Delsarte–Yudin and Cohn–Woo three-point bounds for 72 particles on the sphere S⁹ with the Yukawa repulsion exp(−1.2r)/r

N = 72 classical particles lie on the unit sphere in ℝ¹⁰, and r is the chord between two. The energy E sums exp(−1.2r)/r over all 2556 pairs, and E₀ is its minimum.

Bounds are rounded outwards (lower ones down, upper ones up). The percentages that pairs and triples leave or close come from the printed bounds.

Write exp(−1.2r)/r as f(t), with t = x·y = 1 − r²/2. The zonal polynomials of S⁹ are P₁ = t, P₂ = (10t² − 1)/9, P₃ = (4t³ − t)/3, P₄ = (56t⁴ − 24t² + 1)/33, P₅ = (224t⁵ − 140t³ + 15t)/99, … By the addition theorem, each structure factor S_k = 1 + (1/36) Σ_pairs P_k(t) is a sum of squares. For h = Σ c_k P_k,
E = 2592 c₀ − 36 h(1) + Σ_pairs (f − h) + 36 Σ_(k≥1) c_k S_k,
so E₀ ≥ 2592 c₀ − 36 h(1) if h ≤ f and c₁, c₂, … ≥ 0.

Where should h touch f? The uniform moments are ⟨t^j⟩ = 0, 1/10, 0, 1/40, 0, … If S₁ to S_m vanished, a particle's 71 partners would have Σ t^j = 72⟨t^j⟩ − 1 = −1, 31/5, −1, 4/5, −1, … up to j = m. Rule m, the Gauss or Radau quadrature for these sums, puts w partners at each root t of a polynomial. As f's derivatives are nonnegative, its Hermite interpolant there is an h ≤ f. Each has c_k ≥ 0, and proves E₀ ≥ 36 Σ w f. The last column is the rule's own 1 + Σ w P_(m+1)(t), which no real configuration can make negative. All entries are calculated from the unrounded t and w.
m | polynomial | t (w) | f(t) | lower bound | S_(m+1)
1 | 71t + 1 | −0.014 (71) | 0.1271 | 324.9 | −6.9
2 | (t + 1)(175t − 13) | −1 (5.84), 0.074 (65.16) | 0.04536, 0.1436 | 346.3 | −6.4
3 | 305t² + 45t − 26 | −0.375 (28.46), 0.227 (42.54) | 0.08244, 0.1810 | 361.63 | −0.21
4 | (t + 1)(156t² + 19t − 13) | −1 (0.2), −0.356 (29.44), 0.234 (41.35) | 0.04536, 0.08417, 0.1830 | 361.962 | 1.5
At m = 5, 28t³ + 180t² + 23t − 15 has a root outside (−1, 1). Rule 4 has S₆ = 2.0, S₇ = 0.39, S₈ = 0.87, S₉ = 0.98, S₁₀ = 1.3, and nothing negative up to k = 18, so by duality those degrees add nothing.

For an explicit h of degree 4, round the nodes to −1, −0.4, −0.4, 0.2, 0.2 (doubled where h is tangent). Calculated unrounded and shown to 6 decimals, f's divided differences are
order 0: 0.045359, 0.080235, 0.080235, 0.173272, 0.173272
order 1: 0.058127, 0.086195, 0.155061, 0.272675
order 2: 0.04678, 0.114776, 0.196023
order 3: 0.056663, 0.135411
order 4: 0.065623
h = 0.045359 + 0.058127(t + 1) + 0.04678(t + 1)(t + 0.4) + 0.056663(t + 1)(t + 0.4)² + 0.065623(t + 1)(t + 0.4)²(t − 0.2)
= 0.129164 + 0.175916t + 0.188148t² + 0.161661t³ + 0.065623t⁴
= 0.14962 + 0.216331 P₁ + 0.194645 P₂ + 0.121246 P₃ + 0.038671 P₄.
Here f − h = (t + 1)(t + 0.4)²(t − 0.2)² f⁽⁵⁾(ξ)/120 ≥ 0, h(1) = 0.720513 and E₀ ≥ 361.87.

Could real particles follow rule 4? Call its shells A, B, C. The polynomials ℓ_a = Σ ℓ_ak P_k that are 1 on shell a and 0 on the others are 0.021 + 0.1532 P₁ + 1.1323 P₂, 0.3529 − 2.0152 P₁ − 2.3682 P₂, 0.6261 + 1.862 P₁ + 1.2359 P₂. Sums of their products would be uniform averages, so a pair in shell c, at t, would carry 72 Σ ℓ_ak ℓ_bk P_k(t)/n_k − ℓ_a(1)δ_bc − ℓ_b(1)δ_ac triangles with the other sides a and b, where n_k = 1, 10, 54 counts harmonics. The table uses the unrounded t and ℓ, and takes each triangle on one of its sides.
ab on c | Gram determinant | count
AA on A | −4 | −1.041
AB on A | −1.839 | 3.211
AC on A | −0.587 | −2.967
BB on A | −0.507 | −12.794
BC on A | −0.015 | 39.025
CC on A | −0.219 | 5.297
BB on B | 0.53 | 6.844
BC on B | 0.751 | 21.686
CC on B | 0.725 | 19.399
CC on C | 0.861 | 26.518
The count is negative for AA on A, AC on A and BB on A. The count is positive, although a negative determinant forbids the triangle, for AB on A, BC on A and CC on A.

For three distinct particles x, y, z let u = x·y, v = x·z, p = y·z − uv and q = (1 − u²)(1 − v²). The zonal polynomials of the azimuths about x become Q₀ = 1, Q₁ = p, Q₂ = (9p² − q)/8, Q₃ = (11p³ − 3pq)/8, Q₄ = (143p⁴ − 66p²q + 3q²)/80, Q₅ = (39p⁵ − 26p³q + 3pq²)/16, … Averaged over triples, M_k[i, j] = 70⟨u^i v^j Q_k⟩ + ⟨u^(i+j) (1 − u²)^k⟩ is positive semidefinite, by the same addition theorem, and the Gram determinant requires q ≥ p². A semidefinite program adds this up to total degree D, and interval arithmetic verifies its bound.
D | moments | nearest shells t (w) with w > 0.06, uncertified | lower bound | seconds
8 | 40 | −1 (0.2), −0.76 (0.1), −0.35 (29.4), 0.23 (41.3) | 362.001 | 0.3
10 | 66 | −0.81 (0.4), −0.36 (26.8), −0.2 (3), 0.24 (40.7) | 362.052 | 0.8
12 | 101 | −0.89 (0.1), −0.48 (8.1), −0.3 (22.2), 0.07 (1.6), 0.24 (39.1) | 362.102 | 1.3
14 | 146 | −0.51 (4.3), −0.34 (22.4), −0.17 (3.7), 0.18 (9.7), 0.25 (30.7) | 362.120 | 7.9
16 | 203 | …, −0.39 (9.4), −0.28 (15.9), 0.09 (1.9), 0.24 (37.4), 0.33 (1.5) | 362.123 | 15

The best of 1000 numerical descents has, numerically, 31 kinds of site, with t from −0.697 to 0.411. Its verified energy gives 362.123 ≤ E₀ ≤ 362.703. Random positions average 392.48, so the correlation energy (the amount that the upper bound saves) is 29.78. Pairs alone leave 2.5% of the correlation energy. Triples close 5.3% of that at D = 8, 12.1% at D = 10, 18.9% at D = 12, 21.3% at D = 14 and 21.7% at D = 16, leaving 1.9%.

At D = 12 the gain over pairs (uncertified) falls to 33% without M₁, 46% without M₂ and 27% without M₃. It stays above 95% without any one of q ≥ p², M₀, M₄ and M₅. These tests don't cover the other constraints. At D = 16, S₁ to S₆ are 0, 0.00014, 0, 0.015, 1.6, 1.7 in the relaxed optimum (where 0 means under 10⁻⁴) and 5.8×10⁻⁸, 0.00086, 0.011, 0.13, 1.7, 1.4 in the trial. On the trial, the certificate's slack comes from M₃ (33%), M₂ (24%), penalized triangles (23%), M₄ (10%), M₁ (6%) and smaller terms (4%). No pair's slack can exceed the gap, so interval bounds on it show that a ground state has every r ≥ 0.23.